The Neumann gap of a polyomino of 21 squares

· · · A B · ·
· C D E F G ·
· H I J K L M
N O · P Q R ·
S · · T · U ·

With ∂ψ/∂n = 0 on the boundary of these 21 unit squares, the continuum −∇² has λ₁ = 0. Bound λ₂. Refine the bounds with high-order elements.

Bounds are rounded outwards (lower ones down, upper ones up). Widths come from the printed bounds.

Let m be the mean of ψ on a square. Over adjacent pairs, Σ(m − m′)² ≤ ∫|∇ψ|², and the variance within the squares is at most ∫|∇ψ|²/π². Adding the variances between and within them gives 1/λ₂ ≤ 1/a + 1/π², where a is the gap of the squares' graph Laplacian.

Dropping BF, CH, DI, FK, GL, PQ and QR leaves a tree. Join every pair of squares by its path. By Cauchy–Schwarz, 21/a is at most the largest total length of the paths through one link.

link | smaller side | sizes | each side's summed distances to it | total length
EJ | ABCDEFG | 7, 14 | 9, 33 | 7×14 + 14×9 + 7×33 = 455
JK | KLMQRU | 6, 15 | 9, 34 | 6×15 + 15×9 + 6×34 = 429
IJ | HINOS | 5, 16 | 10, 34 | 5×16 + 16×10 + 5×34 = 410
HI | HNOS | 4, 17 | 6, 50 | 4×17 + 17×6 + 4×50 = 370
KL | LMRU | 4, 17 | 4, 50 | 4×17 + 17×4 + 4×50 = 336
HO | NOS | 3, 18 | 3, 67 | 3×18 + 18×3 + 3×67 = 309
NO | NS | 2, 19 | 1, 85 | 2×19 + 19×1 + 2×85 = 227
LR | RU | 2, 19 | 1, 68 | 2×19 + 19×1 + 2×68 = 193
AE | AB | 2, 19 | 1, 53 | 2×19 + 19×1 + 2×53 = 163
DE | CD | 2, 19 | 1, 53 | 2×19 + 19×1 + 2×53 = 163
EF | FG | 2, 19 | 1, 53 | 2×19 + 19×1 + 2×53 = 163
JP | PT | 2, 19 | 1, 46 | 2×19 + 19×1 + 2×46 = 149
NS | S | 1, 20 | 0, 104 | 20 + 104 = 124
RU | U | 1, 20 | 0, 87 | 20 + 87 = 107
AB | B | 1, 20 | 0, 72 | 20 + 72 = 92
CD | C | 1, 20 | 0, 72 | 20 + 72 = 92
FG | G | 1, 20 | 0, 72 | 20 + 72 = 92
LM | M | 1, 20 | 0, 70 | 20 + 70 = 90
PT | T | 1, 20 | 0, 65 | 20 + 65 = 85
KQ | Q | 1, 20 | 0, 57 | 20 + 57 = 77

So a ≥ 3/65 and λ₂ ≥ 0.0459. The full Laplacian has the diagonal (2, 2, 2, 3, 4, 4, 2, 3, 3, 4, 4, 4, 1, 2, 2, 3, 3, 3, 1, 1, 1). With 0.121 taken off it, the pivots are 1.88, 1.35, 1.88, 2.35, 2.71, 2.42, 1.47, 2.20, 1.62, 2.35, 2.50, 2.37, 0.457, 1.88, 0.435, 1.76, 0.338, −12.7, 0.291, 0.340, 0.016. Only R's is negative, so a > 0.121 and λ₂ ≥ 0.119. From above, try a bilinear ψ with these corner values:

  ·   ·   ·  −3  −4  −5   ·   ·
  ·   8   6   0  −4  −6  −8   ·
  ·  10   7   1  −4  −7  −9 −10
 22  17  11  −1  −5  −8 −10 −10
 23  21  18  −6  −6 −10 −10   ·
 24  24   ·  −7  −7 −11 −11   ·

Summed from A to U, ∫|∇ψ|² = (60 + 16 + 52 + 222 + 124 + 40 + 30 + 312 + 528 + 136 + 60 + 30 + 4 + 120 + 312 + 94 + 88 + 16 + 34 + 6 + 6)/6 = 1145/3, ∫ψ² = (300 + 820 + 2188 + 552 + 172 + 1012 + 2040 + 4710 + 984 + 250 + 1326 + 2616 + 3424 + 15558 + 10254 + 772 + 1936 + 3256 + 19060 + 1524 + 3972)/36 = 38363/18 and ∫ψ = 3/4. Without its mean, ψ gives λ₂ ≤ 0.180. On triangles of diameter h, Crouzeix–Raviart elements with Liu's correction, and conforming linear ones, give these lower and upper bounds:

h | edges | lower | upper | width/upper | time
1 | 141 | 0.139 | 0.181 | 23% | 7 ms
1/2 | 534 | 0.149 | 0.166 | 10% | 20 ms
1/4 | 2076 | 0.1535 | 0.1600 | 4.1% | 30 ms
1/8 | 8184 | 0.1553 | 0.1579 | 1.6% | 0.3 s (also bounding λ₃ to λ₆)

The finest mesh also proves λ₃ ≥ ρ = 0.463. For a normalized trial state u of energy Λ < ρ and a field σ with div σ = −Λu and σ·n = 0 on the walls, let η² = ∫|σ − ∇u|². Lehmann–Goerisch gives 1/λ₂ ≤ 1/Λ + ρη²/(Λ²(ρ − Λ)).

degree | triangles | η² | lower | upper Λ | width/upper | time
2 | 84 | 0.00494 | 0.1528 | 0.1601 | 4.6% | 10 ms
3 | 324, graded | 6.32×10⁻⁵ | 0.156541 | 0.1566374 | 0.062% | 60 ms
4 | 564, graded | 1.72×10⁻⁶ | 0.1565904 | 0.15659308 | 0.0017% | 0.1 s